Smearing bounds for an electron gas in two bands

Point charges Z fill space on a rigid background of charge density −3/(4πr_s³), with Coulomb forces, in Hartree units. We bound the ground-state energy per particle, ε, at r_s = 0.4, 1.5, 15 and 80.

Species | Fixed share | Z | Principal masses | Statistics
A | 0.3 | 1 | 1 | Fermi, two flavours
B | 0.7 | 1 | 2, 2, 4 | Fermi, twelve flavours

Bounds are rounded outwards (lower ones down, upper ones up) unless marked ≈, and each species' trial energy is rounded up. Gaps come from the printed numbers.

Following Lieb and Narnhofer, smear each charge over a radius R, with a share Q(y) of it within yR. By Newton's theorem that lowers the repulsion, and with the self-energies Z²α/R added the electrostatic energy is positive. Here α = (1 + ∫₀¹Q²/y² dy)/2. The background costs ZβR²/(2r_s³) more, with β = ∫₀¹y² dQ. The best R = r_s∛(Zα/β) bounds the potential energy by −cZ^(5/3)/r_s, where c = (3/2)∛(α²β).

(a) The density ∝ (1 + 2y)(1 − y³) has Q = (7/8)y³ + (21/16)y⁴ − (7/16)y⁶ − (3/4)y⁷, so Q²/y² = (49/64)y⁴ + (147/64)y⁵ + (441/256)y⁶ − (49/64)y⁷ − (315/128)y⁸ − (63/32)y⁹ + (49/256)y¹⁰ + (21/32)y¹¹ + (9/16)y¹². Then 2α = 1 + 49/320 + 49/128 + 63/256 − 49/512 − 35/128 − 63/320 + 49/2816 + 7/128 + 9/208 = 487389/366080, and β = 21/40 + 7/8 − 21/64 − 7/12 = 469/960. So ∛(α/β) = 1.109 and c ≤ 0.9007.

(b) The density ∝ (1 + 5y³)(1 − y⁴) has Q = (7/11)y³ + (35/22)y⁶ − (3/11)y⁷ − (21/22)y¹⁰, so Q²/y² = (49/121)y⁴ + (245/121)y⁷ − (42/121)y⁸ + (1225/484)y¹⁰ − (252/121)y¹¹ + (9/121)y¹² − (735/242)y¹⁴ + (63/121)y¹⁵ + (441/484)y¹⁸. Then 2α = 1 + 49/605 + 245/968 − 14/363 + 1225/5324 − 21/121 + 9/1573 − 49/242 + 63/1936 + 441/9196 = 97506619/78901680, and β = 21/55 + 105/88 − 7/33 − 35/44 = 749/1320. So ∛(α/β) = 1.029 and c ≤ 0.9009.

(c) The density ∝ (1 + 2y³)(1 − y⁴) has Q = (35/34)y³ + (35/34)y⁶ − (15/34)y⁷ − (21/34)y¹⁰, so Q²/y² = (1225/1156)y⁴ + (1225/578)y⁷ − (525/578)y⁸ + (1225/1156)y¹⁰ − (630/289)y¹¹ + (225/1156)y¹² − (735/578)y¹⁴ + (315/578)y¹⁵ + (441/1156)y¹⁸. Then 2α = 1 + 245/1156 + 1225/4624 − 175/1734 + 1225/12716 − 105/578 + 225/15028 − 49/578 + 315/9248 + 441/21964 = 96106171/75380448, and β = 21/34 + 105/136 − 35/102 − 35/68 = 217/408. So ∛(α/β) = 1.062 and c ≤ 0.9002.

The uniform ball has α = β = 3/5 and c = 9/10, the best of these. Ideal Fermi seas, with the masses' geometric mean, bound the kinetic energy by (0.3 × 0.49517 + 0.7 × 0.10470)/r_s² ≈ 0.22184/r_s². From above, fermions take the best of a Fermi sea, a polarized one and a polarized determinant of Gaussians on a bcc lattice. The species are either mixed but independent, or apart in neutral domains, and the table has each one's energy per particle.

r_s | 0.4 | 1.5 | 15 | 80
ε ≥, (a) | −0.866 | −0.5019 | −0.05907 | −0.01123
ε ≥, (b) | −0.866 | −0.5021 | −0.05908 | −0.01123
ε ≥, (c) | −0.864 | −0.5016 | −0.05903 | −0.01122
ε ≥, uniform balls | −0.864 | −0.5015 | −0.05902 | −0.01122
A mixed | 2.329 (sea) | 0.0157 (sea) | −0.02588 (crystal) | −0.00634 (crystal)
B mixed | 0.101 (sea) | −0.1011 (sea) | −0.03908 (crystal) | −0.00880 (crystal)
ε ≤, mixed | 0.770 | −0.0660 | −0.03512 | −0.00806
A apart | 5.761 (sea) | 0.1857 (sea) | −0.03405 (crystal) | −0.00909 (crystal)
B apart | 0.207 (sea) | −0.1073 (sea) | −0.04303 (crystal) | −0.00984 (crystal)
ε ≤, apart | 1.874 | −0.0194 | −0.04033 | −0.00961
best gap/(0.9/r_s) | 73% | 73% | 31% | 14%